Superlattice of three kinds of layer, with ε₁, ε₂, ε₃, ε₄, ε₅, ε₆, ε₇, ε₈ and ε₉

An infinite stack has layers of kinds A, B and C. A bracket is 1 if the layers that end at i match it, forwards or backwards, and 0 otherwise, where a dot matches any layer. The energy is the sum over i of w = ε₁[B] + ε₂[C] + ε₃[AB] + ε₄[AC] + ε₅[BC] + ε₆[ABC] + ε₇[ACB] + ε₈[BAC] + ε₉[C.C]. Bound the least energy per layer, E₀, over all sequences, for (ε₁, ε₂, ε₃, ε₄, ε₅, ε₆, ε₇, ε₈, ε₉) = (1, 1, 1, −2, −1, −2, 2, −2, 2), (2, −1, −1, −1, −2, 2, −2, 1, 2) and (2, 1, −1, −1, −2, −1, −1, 2, 2).

A sequence is a walk v → v′ on 9 states, the last two symbols, and w(x) is the cost of appending x. For any function u, u(v′) − u(v) telescopes, so E₀ ≥ min [w + u(v′) − u(v)] over all steps. Any cycle's mean cost is an upper bound, and the best u reaches the minimum mean cycle.

For (1, 1, 1, −2, −1, −2, 2, −2, 2), no step is cheaper than appending C to BA, so E₀ ≥ 1 − 2 − 2 = −3. Howard's policy iteration chooses one step p from each state, at first the cheapest. It keeps the best cycle, reroutes the states that miss it, and solves u(v) = w − (cycle mean) + u(v′) along p. The next round takes the steps of least w + u(v′). The table gives each round's p, after rerouting, and its u.

v | w(A) | w(B) | w(C) | p₁ | u₁ | p₂ | u₂ | p₃ | u₃ | p₄ | u₄
AA | 0 | 2 | −1 | C | 0 | C | 0 | C | 0 | C | 1
AB | 1 | 1 | −2 | C | 1 | A | 0 | C | −2 | C | 0
AC | −2 | 2 | 1 | A | 0 | A | 0 | A | 0 | A | 2/3
BA | 0 | 2 | −3 | C | −2 | C | −2 | C | −2 | C | −1
BB | 1 | 1 | 0 | C | 3 | A | 0 | A | 0 | A | 4/3
BC | 0 | 0 | 1 | A | 2 | B | −1 | B | −1 | B | 2/3
CA | 0 | 0 | 1 | A | 1 | A | 1 | A | 1 | B | 4/3
CB | −1 | 1 | 2 | A | −2 | A | −2 | A | −2 | A | −2/3
CC | −2 | 0 | 3 | A | 0 | B | −1 | B | −1 | B | 2/3

Gaps are relative to the full range of the energy per layer, from the minimum to the maximum mean cycle, 13/3.
Round 1: repeating (CAA) gives E₀ ≤ −1. A worst step, BB → BA, gives E₀ ≥ 1 − 2 − 3 = −4, a gap of 69%.
Round 2: repeating (CAA) gives E₀ ≤ −1. The worst step, AB → BC, gives E₀ ≥ −2 − 1 = −3, a gap of 46%.
Round 3: repeating (CAA) gives E₀ ≤ −1. The worst step, CA → AB, gives E₀ ≥ −2 − 1 = −3, a gap of 46%.
Round 4: repeating (CBACAB) gives E₀ ≤ −4/3. Take u = u₄. Then no excess Δ = w + u(v′) − u(v) + 4/3 is negative:

v | u | Δ(A) | Δ(B) | Δ(C)
AA | 1 | 4/3 | 7/3 | 0
AB | 0 | 4/3 | 11/3 | 0
AC | 2/3 | 0 | 2 | 7/3
BA | −1 | 10/3 | 13/3 | 0
BB | 4/3 | 0 | 7/3 | 2/3
BC | 2/3 | 2 | 0 | 7/3
CA | 4/3 | 1 | 0 | 5/3
CB | −2/3 | 0 | 13/3 | 14/3
CC | 2/3 | 0 | 0 | 13/3

Δ vanishes along AC → CA → AB → BC → CB → BA → AC, which repeats (ABCBAC), so E₀ = (ε₁ + ε₂ + ε₃ + ε₄ + ε₅ + ε₆ + ε₈)/3 = −4/3. No other cycle ties. A cheapest fault, …(ABCBAC) AAC (ABCBAC)…, pays 1 on CA → AA. Now vary ε₃ alone. As E₀ is concave, certificates at the crossings and limits (not shown) prove the whole table.

a ground state | E₀ | range
(AB) | (1 + 2ε₃)/2 | ε₃ ≤ −4
(ABAC) | (ε₃ − 3)/2 | −4 ≤ ε₃ ≤ −1
(ABCBAC) | (ε₃ − 5)/3 | −1 ≤ ε₃ ≤ 2
(AAC) | −1 | ε₃ ≥ 2

For (2, −1, −1, −1, −2, 2, −2, 1, 2), no step is cheaper than appending C to BB, so E₀ ≥ −1 − 2 = −3.

v | w(A) | w(B) | w(C) | p₁ | u₁ | p₂ | u₂
AA | 0 | 1 | −2 | C | 0 | C | 0
AB | −1 | 2 | −1 | A | 8/5 | C | 4/5
AC | −1 | −2 | −1 | B | 2/5 | B | 2/5
BA | 0 | 1 | −1 | C | 1 | C | 1
BB | −1 | 2 | −3 | C | −6/5 | C | −6/5
BC | −3 | 0 | −1 | A | 1/5 | A | 1/5
CA | 0 | 2 | 0 | A | 8/5 | A | 8/5
CB | 1 | 2 | −1 | C | 4/5 | C | 4/5
CC | −1 | 0 | 1 | A | 11/5 | A | 11/5

Gaps are relative to the full range, 18/5.
Round 1: repeating (CBCAA) gives E₀ ≤ −8/5. The worst step, AB → BC, gives E₀ ≥ −1 + 1/5 − 8/5 = −12/5, a gap of 22%.
Round 2: repeating (CBCAA) gives E₀ ≤ −8/5. Take u = u₂. Then no excess Δ = w + u(v′) − u(v) + 8/5 is negative:

v | u | Δ(A) | Δ(B) | Δ(C)
AA | 0 | 8/5 | 17/5 | 0
AB | 4/5 | 4/5 | 8/5 | 0
AC | 2/5 | 9/5 | 0 | 12/5
BA | 1 | 3/5 | 12/5 | 0
BB | −6/5 | 14/5 | 18/5 | 0
BC | 1/5 | 0 | 11/5 | 13/5
CA | 8/5 | 0 | 14/5 | 2/5
CB | 4/5 | 14/5 | 8/5 | 0
CC | 11/5 | 0 | 1/5 | 13/5

Δ vanishes along BC → CA → AA → AC → CB → BC, which repeats (AACBC), so E₀ = (ε₁ + 2ε₂ + 2ε₄ + 2ε₅ + 2ε₇ + ε₉)/5 = −8/5. No other cycle ties. A cheapest fault, …(AACBC) ACBC (AACBC)…, pays 2/5 on CA → AC. Now vary ε₅ alone.

a ground state | E₀ | range
(BC) | (3 + 2ε₅)/2 | ε₅ ≤ −4
(ACBC) | (ε₅ − 1)/2 | −4 ≤ ε₅ ≤ −3
(AACBC) | (2ε₅ − 4)/5 | −3 ≤ ε₅ ≤ −1/2
(AAC) | −1 | ε₅ ≥ −1/2

For (2, 1, −1, −1, −2, −1, −1, 2, 2), no step is cheaper than appending C to AB, so E₀ ≥ 1 − 2 − 1 = −2.

v | w(A) | w(B) | w(C) | p₁ | u₁ | p₂ | u₂ | p₃ | u₃ | p₄ | u₄ | p₅ | u₅
AA | 0 | 1 | 0 | A | 0 | B | 4/3 | C | 1 | C | 1 | C | 0
AB | −1 | 2 | −2 | C | −4 | C | 0 | C | 0 | C | 0 | C | −10/7
AC | −1 | −1 | 1 | A | −1 | B | −1 | B | 1/4 | B | 1/4 | B | −6/7
BA | 0 | 1 | 2 | A | 0 | B | 4/3 | B | 7/4 | B | 7/4 | B | 3/7
BB | −1 | 2 | −1 | A | −1 | C | 1 | A | 3/2 | C | 1 | C | −3/7
BC | −2 | 0 | 1 | A | −2 | A | 5/3 | B | 5/4 | B | 5/4 | A | −2/7
CA | 0 | 3 | 2 | A | 0 | B | 10/3 | C | 3 | A | 7/4 | A | 6/7
CB | −2 | 2 | 1 | A | −2 | A | −1/3 | A | 1/2 | A | 1/2 | A | −5/7
CC | −1 | 0 | 3 | A | −1 | B | 0 | B | 5/4 | B | 5/4 | B | 1/7

Gaps are relative to the full range, 27/7.
Round 1: repeating (A) gives E₀ ≤ 0. A worst step, AA → AB, gives E₀ ≥ 1 − 4 = −3, a gap of 78%.
Round 2: repeating (CAB) gives E₀ ≤ −1/3. A worst step, AA → AC, gives E₀ ≥ −1 − 4/3 = −7/3, a gap of 52%.
Round 3: repeating (CBAB) gives E₀ ≤ −3/4. The worst step, CA → AA, gives E₀ ≥ 1 − 3 = −2, a gap of 32%.
Round 4: repeating (CBAB) gives E₀ ≤ −3/4. The worst step, BC → CA, gives E₀ ≥ −2 + 7/4 − 5/4 = −3/2, a gap of 19%.
Round 5: repeating (CBABCAA) gives E₀ ≤ −6/7. Take u = u₅. Then no excess Δ = w + u(v′) − u(v) + 6/7 is negative:

v | u | Δ(A) | Δ(B) | Δ(C)
AA | 0 | 6/7 | 3/7 | 0
AB | −10/7 | 12/7 | 27/7 | 0
AC | −6/7 | 11/7 | 0 | 20/7
BA | 3/7 | 3/7 | 0 | 11/7
BB | −3/7 | 5/7 | 20/7 | 0
BC | −2/7 | 0 | 3/7 | 16/7
CA | 6/7 | 0 | 11/7 | 8/7
CB | −5/7 | 0 | 22/7 | 16/7
CC | 1/7 | 4/7 | 0 | 27/7

Δ vanishes along BC → CA → AA → AC → CB → BA → AB → BC, which repeats (AACBABC), so E₀ = (2ε₁ + 2ε₂ + 2ε₃ + 2ε₄ + 2ε₅ + 2ε₆ + 2ε₇)/7 = −6/7. No other cycle ties. A cheapest fault, …(AACBABC) AABC (AACBABC)…, pays 3/7 on AA → AB. Now vary ε₉ alone.

a ground state | E₀ | range
(C) | 1 + ε₉ | ε₉ ≤ −4
(ACBC) | (ε₉ − 2)/2 | −4 ≤ ε₉ ≤ 0
(ABCACB) | (ε₉ − 6)/6 | 0 ≤ ε₉ ≤ 6/7
(AACBABC) | −6/7 | ε₉ ≥ 6/7